What does it cost to align the spins of Au³⁸⁺?

Au³⁸⁺ (niobium-like gold) has 41 electrons and a fixed nucleus, with H = Σᵢ(−½∇ᵢ² − 79/rᵢ) + W (continuum, nonrelativistic, atomic units), where W sums 1/rᵢⱼ over 820 pairs. Bound the lowest energy E(S) at total spin S = 1/2, 7/2, 13/2, 19/2, 25/2, 31/2, 39/2 and 41/2, and compare it with the ground state's, E₀.

Bounds, including those on the percentage cost of full polarization, are rounded outwards (lower ones down, upper ones up). Gaps and percentages come from the printed numbers.

The Hartree–Fock determinant [Kr] 4d⁵ ⁶S gives E₀ ≤ −17002. A multiplet of spin S or more has a component with 41/2 + S electrons up and 41/2 − S down, which fill levels separately. Without W, shell n holds n² of each at −3120.5/n²:

S | up, by shell | down, by shell | Σ 1/(2n²) | E(S) ≥
1/2 | 1 + 4 + 9 + 7 | 1 + 4 + 9 + 6 | 109/32 | −21259
7/2 | 1 + 4 + 9 + 10 | 1 + 4 + 9 + 3 | 109/32 | −21259
13/2 | 1 + 4 + 9 + 13 | 1 + 4 + 9 | 109/32 | −21259
19/2 | 1 + 4 + 9 + 16 | 1 + 4 + 6 | 10/3 | −20804
25/2 | 1 + 4 + 9 + 16 + 3 | 1 + 4 + 3 | 242/75 | −20138
31/2 | 1 + 4 + 9 + 16 + 6 | 1 + 4 | 78/25 | −19472
39/2 | 1 + 4 + 9 + 16 + 10 | 1 | 27/10 | −16851
41/2 | 1 + 4 + 9 + 16 + 11 | 0 | 111/50 | −13856

This already excludes S ≥ 39/2 for the ground state. Smearing the 41 electrons to Gaussians of width s lowers their repulsion, and their difference from a screening charge (charges q shaped like exp(−r²/a²)) has a positive Coulomb energy. Dropping that square gives Onsager's inequality W ≥ Σᵢu(rᵢ) − D, with u(r) = maxₛ[Σq erf(r/√(a² + s²))/r − 1/(√(2π)s)] and D = ΣΣqq′/√(π(a² + a′²)). That leaves independent electrons, whose lowest levels we add up. In −½∇² − 79/r + u with no condition on the spin, (q, a) = (1.6, 0.018), (5.5, 0.051), (16.2, 0.13), (17.6, 0.33) gives D ≤ 3929.95 and, per electron, the lower bounds 1s² −2774.45, 2s² −520.12, 2p⁶ −504.21, 3s² −169.65, 3p⁶ −162.03, 3d¹⁰ −147.54, 4s² −76.65, 4p⁶ −73.22, 4d⁵ −66.96, so E₀ ≥ −13328.70 − 3929.95 ≥ −17259.

Refitting the screening for each S, and taking a determinant of that spin, brackets each excitation energy:

S | determinant | E(S) ≤ | E(S) ≥ | E(S) − E₀
1/2 | [Kr] 4d⁵ | −17001 | −17259 | 0 to 258
7/2 | [Ar] 3d¹⁰ 4s² 4p⁵ 4d⁵ 4f | −16988 | −17245 | 0 to 271
13/2 | [Ar] 3d¹⁰ 4s 4p³ 4d⁵ 4f⁴ | −16946 | −17199 | 0 to 313
19/2 | [Ar] 3d⁷ 4s 4p³ 4d⁵ 4f⁷ | −16689 | −16929 | 73 to 570
25/2 | [Ne] 3s² 3p⁵ 3d⁵ 4s 4p³ 4d⁵ 4f⁷ 5s 5p² | −16354 | −16579 | 423 to 905
31/2 | [Ne] 3s 3p³ 3d⁵ 4s 4p³ 4d⁵ 4f⁷ 5s 5p³ 5d² | −15965 | −16170 | 832 to 1294
39/2 | 1s² 2s 2p³ 3s 3p³ 3d⁵ 4s 4p³ 4d⁵ 4f⁷ 5s 5p³ 5d⁵ 5f | −13969 | −14121 | 2881 to 3290
41/2 | 1s 2s 2p³ 3s 3p³ 3d⁵ 4s 4p³ 4d⁵ 4f⁷ 5s 5p³ 5d⁵ 5f² | −11162 | −11285 | 5717 to 6097

Here are the certificates for four of these rows. For S = 13/2, (q, a) = (1.7, 0.019), (5.9, 0.053), (17, 0.14), (16.3, 0.33) and D ≤ 3946.82 (the unrounded sum of self-energies near 60.7, 262, 824, 321 and cross terms near 201, 231, 94.6, 756, 325, 872). For S = 19/2, (q, a) = (1.7, 0.019), (6, 0.053), (14, 0.14), (19.1, 0.32) and D ≤ 3749.48 (the unrounded sum of self-energies near 60.7, 271, 559, 455 and cross terms near 204, 190, 114, 633, 399, 864). For S = 31/2, (q, a) = (2.3, 0.021), (8.6, 0.068), (14.7, 0.2), (15.2, 0.46) and D ≤ 3249.94 (the unrounded sum of self-energies near 100, 434, 431, 200 and cross terms near 314, 190, 85.7, 675, 317, 503). For S = 41/2, (q, a) = (1.8, 0.03), (6.1, 0.085), (16.1, 0.22), (16.9, 0.5) and D ≤ 2530.18 (the unrounded sum of self-energies near 43.1, 175, 470, 228 and cross terms near 137, 147, 68.5, 470, 229, 562). Lower bounds on the filled levels:

subshell | S = 13/2 | S = 19/2 | S = 31/2 | S = 41/2
1s | 1↑ 1↓ −2775.49 | 1↑ 1↓ −2785.80 | 1↑ 1↓ −2807.61 | 1↑ −2892.10
2s | 1↑ 1↓ −520.02 | 1↑ 1↓ −528.75 | 1↑ 1↓ −548.48 | 1↑ −590.32
2p | 3↑ 3↓ −504.24 | 3↑ 3↓ −513.42 | 3↑ 3↓ −533.80 | 3↑ −582.06
3s | 1↑ 1↓ −168.83 | 1↑ 1↓ −173.07 | 1↑ −186.35 | 1↑ −202.94
3p | 3↑ 3↓ −161.23 | 3↑ 3↓ −165.81 | 3↑ −179.69 | 3↑ −198.11
3d | 5↑ 5↓ −146.80 | 5↑ 2↓ −152.31 | 5↑ −167.68 | 5↑ −188.58
4s | 1↑ −76.30 | 1↑ −77.64 | 1↑ −83.80 | 1↑ −90.07
4p | 3↑ −72.87 | 3↑ −74.28 | 3↑ −80.62 | 3↑ −87.41
4d | 5↑ −66.59 | 5↑ −68.14 | 5↑ −74.95 | 5↑ −82.24
4f | 4↑ −58.63 | 7↑ −60.22 | 7↑ −67.94 | 7↑ −75.01
5s | empty | empty | 1↑ −46.37 | 1↑ −48.81
5p | empty | empty | 3↑ −44.79 | 3↑ −47.40
5d | empty | empty | 2↑ −41.99 | 5↑ −44.71
5f | empty | empty | empty | 2↑ −41.06

So E(13/2) ≥ −13251.88 − 3946.82 ≥ −17199, E(19/2) ≥ −13179.51 − 3749.48 ≥ −16929, E(31/2) ≥ −12919.51 − 3249.94 ≥ −16170 and E(41/2) ≥ −8754.02 − 2530.18 ≥ −11285. As −16929 > −17002, every ground state of Au³⁸⁺ has S ≤ 17/2. S = 13/2 is not excluded: its determinant is 56 above the best one, but its gap is 253. Between neighbouring rows the bounds prove E(13/2) < E(19/2), E(19/2) < E(25/2), E(25/2) < E(31/2), E(31/2) < E(39/2) and E(39/2) < E(41/2).

Each gap, split by evaluating the steps in the determinant, against its exchange energy X (uncertified):

S | gap | smearing loss | dropped square | the rest | X | gap/X
1/2 | 258 | 114 | 142 | 2 | 273 | 0.95
7/2 | 257 | 112 | 142 | 3 | 275 | 0.93
13/2 | 253 | 111 | 140 | 2 | 278 | 0.91
19/2 | 240 | 105 | 133 | 2 | 273 | 0.88
25/2 | 225 | 96 | 126 | 3 | 264 | 0.85
31/2 | 205 | 87 | 116 | 2 | 260 | 0.79
39/2 | 152 | 63 | 88 | 1 | 237 | 0.64
41/2 | 123 | 45 | 76 | 2 | 218 | 0.56

From S = 1/2 to 41/2 the antiparallel pairs, which no Fermi hole keeps apart, go from 420 to 0, and the smearing loss from 42% to 21% of X. Full polarization costs between 33.6% and 35.4% of the total binding energy.